An electron in a layer with an electric field and a Robin wall: Temple and Lehmann bounds

In effective atomic units, H = −½ d²/dz² − 0.01z acts in the 1D continuum region 0 < z < 10, with ψ = 0 at z = 0 and ∂ψ/∂z = −0.25ψ at z = 10. The electric force is 0.01, towards the right wall. Enclose E, the lowest level.

Bounds, including intermediate ones, are rounded outwards (lower ones down, upper ones up). Gaps and percentages come from the printed numbers.

If E < ρ ≤ E₂, the second level, then (H − E)(H − ρ) ≥ 0. That gives Temple's E ≥ ⟨H⟩ − variance/(ρ − ⟨H⟩) whenever ⟨H⟩ < ρ. Since −0.01z ≥ −0.1, and the second level without it is at least 0.1332, E₂ ≥ 0.03320. Rounding down, take ρ = 0.03.

Put z = 10x and write ψ = f(x). On 0 < x < 1,
  Hf = [−f″ − 20x f]/200.
The measure is dx, and f needs f(0) = 0 and f′(1) = −(5/2)f(1). The first three basis functions are
  f₁ = 9x − 7x²,  Hf₁ = 7/100 − (9/10)x² + (7/10)x³
  f₂ = 11x² − 9x³,  Hf₂ = −11/100 + (27/100)x − (11/10)x³ + (9/10)x⁴
  f₃ = 13x³ − 11x⁴,  Hf₃ = −(39/100)x + (33/50)x² − (13/10)x⁴ + (11/10)x⁵
i, j | ⟨fᵢ, fⱼ⟩ | ⟨fᵢ, Hfⱼ⟩ | ⟨Hfᵢ, Hfⱼ⟩
1, 1 | 53/10 | −17/100 | 47/5000
1, 2 | 73/20 | −59/400 | 551/140000
2, 2 | 97/35 | −1399/14000 | 361/70000
1, 3 | 41/15 | −873/7000 | 1847/630000
2, 3 | 53/24 | −1069/14000 | 4441/1260000
3, 3 | 463/252 | −6409/126000 | 11603/3150000

Alone, f₁ has ⟨H⟩ = −17/530 ≈ −0.0321 and variance 7.447e-4. Subtracting 7.447e-4/0.0621 ≈ 0.0120 gives E ≥ −0.0441.
The 2×2 secular equation 850000ε² − 47280ε − 2967 = 0 has roots −0.037488 and 0.093112 (rounded up), so E ≤ −0.037488. Lehmann's vector, which maximizes the Temple bound, is near
  f = f₁ + f₂ = 9x + 4x² − 9x³,
  Hf = −1/25 + (27/100)x − (9/10)x² − (2/5)x³ + (9/10)x⁴,
with ⟨H⟩ = −7909/215200 ≈ −0.036752 and variance 1.084e-4. Subtracting 1.084e-4/0.06675 ≈ 0.001624 gives E ≥ −0.03838.
The 3×3 secular equation ε³ − 0.373139ε² + 0.0113103ε + 0.00100570 ≈ 0 has roots −0.037594, 0.081174 and 0.32956 (rounded up), so E ≤ −0.037594. Lehmann's vector is near
  f = 2f₁ + 2f₂ + f₃ = 18x + 8x² − 5x³ − 11x⁴,
  Hf = −2/25 + (3/20)x − (57/50)x² − (4/5)x³ + ½x⁴ + (11/10)x⁵,
with ⟨H⟩ ≈ −0.0374880 and variance 2.952e-5. Subtracting 2.952e-5/0.06749 ≈ 0.0004374 gives E ≥ −0.037926.

More polynomials close the gap, which is given relative to Δ = E₂ − E ≈ 0.118:
functions | Ritz upper | Temple with Ritz's vector | Lehmann lower | gap/Δ | seconds
1 | −0.032 | −0.045 | −0.045 | 0.11 | 0.001
2 | −0.03748 | −0.03903 | −0.03829 | 0.0069 | 0.002
3 | −0.03759 | −0.03799 | −0.03791 | 0.0027 | 0.003
4 | −0.037622 | −0.037693 | −0.037667 | 3.8e-4 | 0.004
6 | −0.037624852 | −0.037625009 | −0.037624950 | 8.3e-7 | 0.007
8 | −0.037624854983 | −0.037624855077 | −0.037624855020 | 3.1e-10 | 0.01

The lower bound that each floor gives, with three functions (the last is min Hψ/ψ for a polynomial with one node):
floor | ρ | Lehmann
potential's minimum | 0.0332 | −0.037889
local energy | 0.079 | −0.037660
At ρ = 0.03, raising the lower bound from −0.03791 to −0.037624855020 closes 89% of the 3-function gap.

The lowest level of H + gz is concave in g, with slope ⟨z⟩. Local-energy bounds put it above −0.03693098 at g = 0.0001, above −0.03831935 at g = −0.0001 and below −0.03762485 at g = 0. The two chords give 6.9387 ≤ ⟨z⟩ ≤ 6.9450.